Temple and Schur bounds for Cr₄ as a butterfly

All 4 sites are Cr³⁺ (s = 3/2). H = Σ J Sᵢ·Sⱼ over 5 bonds (model values, cm⁻¹):
J = 6 on 1–2, 1–3, 1–4, 2–3
J = 4 on 2–4
Bound E(S), the lowest energy of total spin S, and find the ground state's spin.

Bounds are rounded outwards (lower ones down, upper ones up), and the terms of Schur's sum are rounded up. Errors and differences come from the printed numbers.

With S(…) summing spins, H is H₀ = 6 S₁·S(3,4) + 6 S(1,3,4)·S₂ plus V = −2 S₂·S₄. If S(3,4) and S(1,3,4) have spins a and b, H₀ has Kambe's levels ε = −3 a(a+1) + 3 S(S+1) − 22.5. Also −2 S₂·S₄ ≥ −2×(3/2)×(3/2) = −4.5.

By Weyl, a sector's nth level is at least its nth ε − 4.5; ρ is this bound for n = 2. Its first Kambe state has ⟨H⟩ = η ≥ E, where each bond of V adds J × projection factors × the dot product of the groups it joins. V's squared elements w to other states follow from 6j symbols, and only nonzero ones are listed. Temple gives E ≥ η − Σw/(ρ − η) if η < ρ. The Schur complement gives E ≥ L if L < ρ and Σ w/(ε − 4.5 − L) ≤ η − L.

S = 0, 4 multiplets: (a, b) = (3, 3/2) at ε = −58.5, (2, 3/2) at −40.5, (1, 3/2) at −28.5, (0, 3/2) at −22.5.
  η = −58.5 − 2×(4/5)×(−15/4) = −52.5, and ρ = −45.
  To (2, 3/2) at −40.5: w = 2²×63/80 = 3.15
  Temple: E ≥ −52.5 − 3.15/7.5 ≥ −52.920.
  Schur: L = −52.899 works, as 3.15/7.899 ≤ 0.3988 ≤ 0.399.

S = 1, 9 multiplets: (a, b) = (3, 3/2) at ε = −52.5, (3, 5/2) at −52.5, (2, 1/2) at −34.5, (2, 3/2) at −34.5, …
  η = −52.5 − 2×(4/5)×(−11/4) = −48.1. The lowest ε is degenerate, so Weyl's E ≥ −57 stands.

Diagonalization certifies −52.712520 ≤ E(0) ≤ −52.712519. Errors from that upper end, relative to η − E ≈ −52.5 + 52.712519 = 0.212519, with Schur and Ritz keeping the lowest Kambe states exactly:
  Weyl: ≥ −63 (4841%)
  Temple: ≥ −52.920 (97.6%)
  1 state: ≥ −52.899 (88%), ≤ −52.5 (100%)
  2 states: ≥ −52.7139 (0.65%), ≤ −52.7071 (2.5%)
  3 states: ≥ −52.712545 (0.012%), ≤ −52.71238 (0.065%)

For other spins Weyl gives E(2) ≥ −45 from (3, 3/2), E(3) ≥ −27 from (3, 3/2), E(4) ≥ −3 from (3, 5/2), and no less for the rest. That leaves S = 0 and 1 open. With every sector diagonalized, E(0) ≤ −52.712519 and any other spin has E ≥ −49.4286, so 0 is lowest, by at least 3.283919 cm⁻¹.